Density-matrix bounds for H₂PO⁻ along its umbrella motion at P, (6e, 6o)

The model geometry is Cs, with these bond lengths in Å: P–O 1.54; each P–H 1.51. Angles: H1–P–H2 84°, H1–P–O 109°. The three bonds of P make equal angles θ with a plane through it, and are tilted rigidly, at fixed azimuths, to θ = 0°, 10°, 15°, 20°, 25°, 30° and 40°. At each point H is the Coulomb Hamiltonian of 6 electrons in the 6 natural orbitals of a ¹A′ CASSCF/cc-pVDZ solution, with 10 inner orbitals (8 a′, 2 a″) kept full. This finite model is defined by its integrals in double precision, and its lower bounds say nothing about the continuum.

Orbitals at 25° (Cs labels; main atomic weights):
1 (a′): σ(P–O); O 2p 42%, P 3p 35%
2 (a′): σ(P–O, P–H); H 1s 43%, P 3p 28%
3 (a″): σ(P–H); H 1s 63%, P 3p 30%
4 (a′): σ*(P–O, P–H); H 1s 34%, P 3p 28%, P 3s 21%
5 (a″): σ*(P–H); P 3p 49%, H 1s 36%
6 (a′): σ*(P–O); P 3p 43%, O 2p 12%, non-valence 29%

E(θ) is H's lowest singlet eigenvalue, in millihartree (mEh) from −416.727 hartree. The correlation energy will mean its depth below the restricted Hartree–Fock solution of H that is reached from Φ, the closed-shell determinant of these orbitals with most weight in that state. How do the lower bounds hold up along this path, and do MP2 or coupled cluster fall below them?

Energy bounds are rounded outwards (lower ones down, upper ones up), and MP2, CCSD and CCSD(T) energies towards E. The bounds' gaps, and the percentages that follow, come from the printed numbers.

⟨H⟩ is linear in the one- and two-electron density matrices (the moments), so its minimum under conditions that every state obeys is a lower bound, here certified in interval arithmetic. The minimizing moments are called the optimum. With annihilators a, occupations n = a†a and their total N, ⟨B†B⟩ ≥ 0 for any linear combination B of monomials aa (D), a†a† (Q) or a†a (G). For aaa (T1) or a†aa (T2), the three-electron terms cancel in ⟨B†B + BB†⟩ ≥ 0. The moments are spin-invariant, and obey the sum rules ⟨X(N − 6)⟩ = ⟨XS_z⟩ = 0 for X = 1 or a†a.

Full CI gives the trial state Ψ (¹A′), which is numerically exact, so the gaps below are the lower bounds' own slack.
θ | natural occupations | weight of Φ | correlation energy | E ≤
0° | 1.99 1.97 1.96 0.05 0.02 0.02 | 0.96 | 53.4 | 46.913
10° | 1.98 1.97 1.97 0.05 0.02 0.02 | 0.96 | 54.9 | 3.419
15° | 1.98 1.97 1.97 0.04 0.02 0.01 | 0.96 | 52.1 | −22.066
20° | 1.98 1.98 1.97 0.03 0.02 0.01 | 0.97 | 49.8 | −40.200
25° | 1.98 1.98 1.97 0.03 0.02 0.01 | 0.97 | 48.3 | −48.579
30° | 1.98 1.98 1.97 0.03 0.02 0.01 | 0.97 | 48.1 | −45.816
40° | 1.98 1.97 1.96 0.04 0.03 0.02 | 0.96 | 52.7 | −3.410

Lower bounds, with each gap as a share of the correlation energy:
θ | DQ | DQG | DQG+T1 | DQG+T1+T2
0° | 0.7 (87%) | 42.84 (7.6%) | 46.512 (0.75%) | 46.885 (0.052%)
10° | −39.3 (78%) | 0.51 (5.3%) | 3.040 (0.69%) | 3.398 (0.038%)
15° | −60.5 (74%) | −24.34 (4.4%) | −22.368 (0.58%) | −22.080 (0.027%)
20° | −76.4 (73%) | −42.013 (3.6%) | −40.450 (0.50%) | −40.210 (0.020%)
25° | −83.9 (73%) | −50.093 (3.1%) | −48.792 (0.44%) | −48.586 (0.014%)
30° | −81.0 (73%) | −47.156 (2.8%) | −45.982 (0.35%) | −45.822 (0.012%)
40° | −54.1 (96%) | −4.808 (2.7%) | −3.551 (0.27%) | −3.420 (0.019%)
mean seconds | 0.05 | 0.1 | 0.2 | 0.8

Next is the DQG optimum, uncertified. An eigenvalue is the least value of a condition's mean square over B with coefficients of norm 1 (– if above −10⁻⁵).
θ | DQG gap | largest difference from Ψ's occupations | T1 eigenvalue | T2 eigenvalue | gap closed by T1
0° | 4.073 | 0.0034 | −0.0045 | −0.0066 | 90%
10° | 2.909 | 0.0020 | −0.0036 | −0.0063 | 87%
15° | 2.274 | 0.0016 | −0.0029 | −0.0048 | 87%
20° | 1.813 | 0.0017 | −0.0025 | −0.0041 | 86%
25° | 1.514 | 0.0019 | −0.0023 | −0.0037 | 86%
30° | 1.340 | 0.0021 | −0.0020 | −0.0034 | 88%
40° | 1.398 | 0.0021 | −0.0021 | −0.0035 | 90%

At 0°, where the DQG gap is largest in mEh, Ψ has the leading weights |222000⟩ 0.960, |220200⟩ 0.0073, |211110⟩ 0.0057 (digits are occupations of that point's natural orbitals, in order). The DQG optimum violates T2, for example on orbitals 4 [σ*(P–O, P–H)] and 6 [σ*(P–O)]. For B = a†₆↓a₆↑a₄↑ (braces are anticommutators), {B†, B} = n₄↑n₆↑(1−n₆↓) + (1−n₄↑)(1−n₆↑)n₆↓ = n₆↓ + n₄↑n₆↑ − n₄↑n₆↓ − n₆↑n₆↓ has the mean 0.0009 in Ψ, but −0.0011 in that optimum. Alone, this inequality gives E ≥ 42.95, closing 2.7% of the gap.

That optimum also violates T1, for example on orbitals 1 [σ(P–O, P–H)], 5 [σ*(P–H)] and 6 [σ*(P–O)]. Take B₁ = a₆↓a₅↑a₁↑ and B₂ = a₆↑a₅↑a₁↓.
rounded mean of | Ψ | DQG
{B₁†, B₁} = n₁↑n₅↑n₆↓ + (1−n₁↑)(1−n₅↑)(1−n₆↓) = 1 − n₁↑ − n₅↑ − n₆↓ + n₁↑n₅↑ + n₁↑n₆↓ + n₅↑n₆↓ | 0.0040 | 0.0003
{B₂†, B₂} = n₁↓n₅↑n₆↑ + (1−n₁↓)(1−n₅↑)(1−n₆↑) | 0.0028 | −0.0005
{B₁†, B₂} = [n₅↑ + (1−n₅↑)]a†₁↑a†₆↓a₆↑a₁↓ = a†₁↑a†₆↓a₆↑a₁↓ | 0.0006 | 0.0016
The last column's −0.0005 for B₂ is already impossible, and the cross term makes it worse. For B = B₁ − B₂, ⟨B†B + BB†⟩ = 0.0003 − 0.0005 − 2×0.0016 = −0.0034, against 0.0056 in Ψ. Alone, this 2×2 block gives E ≥ 42.93, closing 2.2% of the gap.

At 25°, Ψ has the leading weights |222000⟩ 0.968, |211110⟩ 0.0070, |220020⟩ 0.0045. The DQG optimum violates T1, for example on orbitals 1 [σ(P–O)], 2 [σ(P–O, P–H)], 3 [σ(P–H)], 4 [σ*(P–O, P–H)] and 5 [σ*(P–H)]. Take B₁ = a₄↓a₂↑a₁↑ and B₂ = a₅↓a₃↑a₁↑.
rounded mean of | Ψ | DQG
{B₁†, B₁} = n₁↑n₂↑n₄↓ + (1−n₁↑)(1−n₂↑)(1−n₄↓) = 1 − n₁↑ − n₂↑ − n₄↓ + n₁↑n₂↑ + n₁↑n₄↓ + n₂↑n₄↓ | 0.00498 | 0.00427
{B₂†, B₂} = n₁↑n₃↑n₅↓ + (1−n₁↑)(1−n₃↑)(1−n₅↓) | 0.00334 | 0.00198
{B₁†, B₂} = [n₁↑ + (1−n₁↑)]a†₂↑a†₄↓a₅↓a₃↑ = a†₂↑a†₄↓a₅↓a₃↑ | 0.00397 | 0.00328
In the last column the cross term's size exceeds the Cauchy–Schwarz limit √(0.00427×0.00198) = 0.00291. For B = 2B₁ − 3B₂, ⟨B†B + BB†⟩ = 4×0.00427 + 9×0.00198 − 12×0.00328 = −0.00446, against 0.00234 in Ψ. Alone, this 2×2 block gives E ≥ −50.081, closing 0.8% of the gap.

That optimum also violates T2, for example on orbitals 1 [σ(P–O)], 2 [σ(P–O, P–H)] and 3 [σ(P–H)]. Take B₁ = a†₃↓a₃↑a₁↑ and B₂ = a†₁↓a₂↑a₁↑.
rounded mean of | Ψ | DQG
{B₁†, B₁} = n₁↑n₃↑(1−n₃↓) + (1−n₁↑)(1−n₃↑)n₃↓ = n₃↓ + n₁↑n₃↑ − n₁↑n₃↓ − n₃↑n₃↓ | 0.0042 | 0.0036
{B₂†, B₂} = n₁↑(1−n₁↓)n₂↑ + (1−n₁↑)n₁↓(1−n₂↑) | 0.0011 | 0.0003
{B₁†, B₂} = [n₁↑ + (1−n₁↑)]a†₁↓a†₃↑a₃↓a₂↑ = a†₁↓a†₃↑a₃↓a₂↑ | −0.0021 | −0.0018
In the last column the cross term's size exceeds the Cauchy–Schwarz limit √(0.0036×0.0003) = 0.0010. For B = B₁ + 2B₂, ⟨B†B + BB†⟩ = 0.0036 + 4×0.0003 − 4×0.0018 = −0.0024, against 0.0002 in Ψ. Alone, this 2×2 block gives E ≥ −50.081, closing 0.8% of the gap.

At 40°, Ψ has the leading weights |222000⟩ 0.960, |211110⟩ 0.013, |220200⟩ 0.0085. The DQG optimum violates T1, for example on orbitals 2, 3 [σ(P–H)] and 4, 5 [σ*(P–H)]. Take B₁ = a₅↓a₅↑a₃↑ and B₂ = a₅↓a₄↑a₂↑.
rounded mean of | Ψ | DQG
{B₁†, B₁} = n₃↑n₅↑n₅↓ + (1−n₃↑)(1−n₅↑)(1−n₅↓) = 1 − n₃↑ − n₅↑ − n₅↓ + n₃↑n₅↑ + n₃↑n₅↓ + n₅↑n₅↓ | 0.0123 | 0.0157
{B₂†, B₂} = n₂↑n₄↑n₅↓ + (1−n₂↑)(1−n₄↑)(1−n₅↓) | 0.0081 | 0.0053
{B₁†, B₂} = [n₅↓ + (1−n₅↓)]a†₃↑a†₅↑a₄↑a₂↑ = a†₃↑a†₅↑a₄↑a₂↑ | −0.0093 | −0.0099
In the last column the cross term's size exceeds the Cauchy–Schwarz limit √(0.0157×0.0053) = 0.0091. For B = B₁ + 2B₂, ⟨B†B + BB†⟩ = 0.0157 + 4×0.0053 − 4×0.0099 = −0.0027, against 0.0075 in Ψ. Alone, this 2×2 block, the better of two tried, gives E ≥ −4.724, closing 6.0% of the gap.

MP2, CCSD (iterated from the CISD amplitudes) and CCSD(T) are floating-point values for the same H, on the restricted Hartree–Fock solution that Φ relaxes to.
θ | HOMO–LUMO gap (hartree) | MP2 | CCSD | CCSD(T)
0° | 0.76 | 65.8 | 47.19 | 47.005
10° | 0.78 | 22.8 | 3.62 | 3.479
15° | 0.83 | −3.9 | −21.913 | −22.022
20° | 0.88 | −23.0 | −40.087 | −40.168
25° | 0.93 | −32.1 | −48.496 | −48.555
30° | 0.90 | −29.4 | −45.765 | −45.803
40° | 0.78 | 14.9 | −3.376 | −3.407
All the values shown lie above the upper bounds, and so above E.

One point's lower bound and another's upper bound enclose E(0°) − E(25°), which the trial energies put at 95.492.
conditions | at least | at most | width over that
DQG | 42.84 − (−48.579) = 91.419 | 46.913 − (−50.093) = 97.006 | 5.9%
DQG+T1 | 46.512 − (−48.579) = 95.091 | 46.913 − (−48.792) = 95.705 | 0.64%
DQG+T1+T2 | 46.885 − (−48.579) = 95.464 | 46.913 − (−48.586) = 95.499 | 0.037%
DQG proves that 25° is the lowest of these points in this orbital space, whereas DQ cannot rule out 15°, 20°, 30° or 40°.